Frustrating spins 1/2 on a 13-site fragment of the face-centred cubic lattice

All 13 sites have spin s = 1/2. H = Σ J Sᵢ·Sⱼ over 22 bonds:
J = 1 on 1–2, 1–3, 1–8, 1–9, 2–10, 3–11, 4–10, 4–11, 5–7, 5–10, 6–7, 6–11, 7–12, 7–13
J = x on 2–4, 2–8, 3–4, 3–9, 4–5, 4–6, 5–12, 6–13
As x rises from 0, bound the first point x* at which the ground state's total spin changes.

Bounds are rounded outwards (lower ones down, upper ones up), and the intercepts and slopes of the states' lines are rounded up. Percentages come from the printed bounds.

Write H = A + xB. For x ≤ 0, Lieb–Mattis applies to the sublattices {1,7,10,11} and {2…6,8,9,12,13}, of spins 4×1/2 = 2 and 9×1/2 = 9/2, so S = 5/2. Let E be the lowest energy with S = 5/2, and F that of the other 6 sectors. Certified diagonalization (0.2 s) gives, at x = 0:
S | multiplets | energy ≥ | slope ⟨B⟩ ≤
1/2 | 429 | −4.889 | 1.220
3/2 | 572 | −5.107 | 1.498
5/2 | 429 | −5.282 | 1.755
7/2 | 208 | −3.825 | 1.693
9/2 | 65 | −1.744 | 1.891
11/2 | 12 | 0.820 | 1.962
The one sector left out has energy ≥ 3.499.

Split B into solvable pieces, with S(…) summing spins:
  S₂·S(4,8) ≥ −(1/2)×(1 + 1) = −1; likewise S₃·S(4,9), S₅·S(4,12) and S₆·S(4,13)
So B ≥ −4×1 = −4. By Weyl, F ≥ −5.107 − 4x while E's state at x = 0 gives E ≤ −5.281 + 1.755x, so x* ≥ 0.174/5.755 ≥ 0.0302.

E and F are concave, so they lie above their chords and below their states' lines ⟨A⟩ + x⟨B⟩. The spin holds while one of E's lines is under F's chords, and has changed once one of F's lines is under E's chords. A coarse scan first finds the spin changed at x = 0.5, so start there.
x = 0.5: E ≥ −4.438 with line −5.23 + 1.585x, and F ≥ −4.671 (S = 3/2) with line −4.246 − 0.847x.
  −5.281 + 1.755x minus F's chord is −0.174 at 0 and 0.2675 at 0.5, so x* ≥ 0.5×0.174/0.4415 ≥ 0.19.
  −4.246 − 0.847x minus E's chord is 1.036 at 0 and −0.2315 at 0.5, so x* ≤ 0.5×1.036/1.2675 ≤ 0.41.
x = 0.3: E ≥ −4.766 with line −5.268 + 1.679x, and F ≥ −4.677 (S = 3/2) with line −5.082 + 1.356x.
  [0, 0.3] is safe: at worst, at 0.3, −4.764 < −4.677.
  −5.268 + 1.679x minus F's chord is −0.0873 at 0.3 and 0.2425 at 0.5, so x* ≥ 0.3 + 0.2×0.0873/0.3298 ≥ 0.352.
  −4.246 − 0.847x minus E's chord is 0.2659 at 0.3 and −0.2315 at 0.5, so x* ≤ 0.3 + 0.2×0.2659/0.4974 ≤ 0.407.
x = 0.38: E ≥ −4.633 with line −5.258 + 1.649x, and F ≥ −4.579 (S = 3/2) with line −4.339 − 0.627x.
  [0.3, 0.38] is safe: at worst, at 0.38, −4.631 < −4.579.
  −5.258 + 1.649x minus F's chord is −0.05238 at 0.38 and 0.2375 at 0.5, so x* ≥ 0.38 + 0.12×0.05238/0.28988 ≥ 0.4016.
  −4.339 − 0.627x minus E's chord is 0.05574 at 0.38 and −0.2145 at 0.5, so x* ≤ 0.38 + 0.12×0.05574/0.27024 ≤ 0.4048.
x = 0.406: E ≥ −4.5894 with line −5.2538 + 1.6368x, and F ≥ −4.5959 (S = 3/2) with line −4.3043 − 0.718x.
  −5.2538 + 1.6368x minus F's chord is −0.052816 at 0.38 and 0.0066408 at 0.406, so x* ≥ 0.38 + 0.026×0.052816/0.0594568 ≥ 0.4030.
  −4.3043 − 0.718x minus E's chord is 0.05586 at 0.38 and −0.006408 at 0.406, so x* ≤ 0.38 + 0.026×0.05586/0.062268 ≤ 0.4034.

So 0.4030 ≤ x* ≤ 0.4034. The width is 0.099% of the lower end, and Weyl's bound reached 7.5% of that end. To first order in x, S = 3/2 would cross at (−5.107 + 5.282)/(1.755 − 1.498) ≈ 0.681. Classical spins start to cant near 0.333. Further diagonalization finds a ground state with S = 3/2 at x = 0.405 and 0.5; S = 1/2 at x = 1, 1.5, 2, 3, 5 and 10.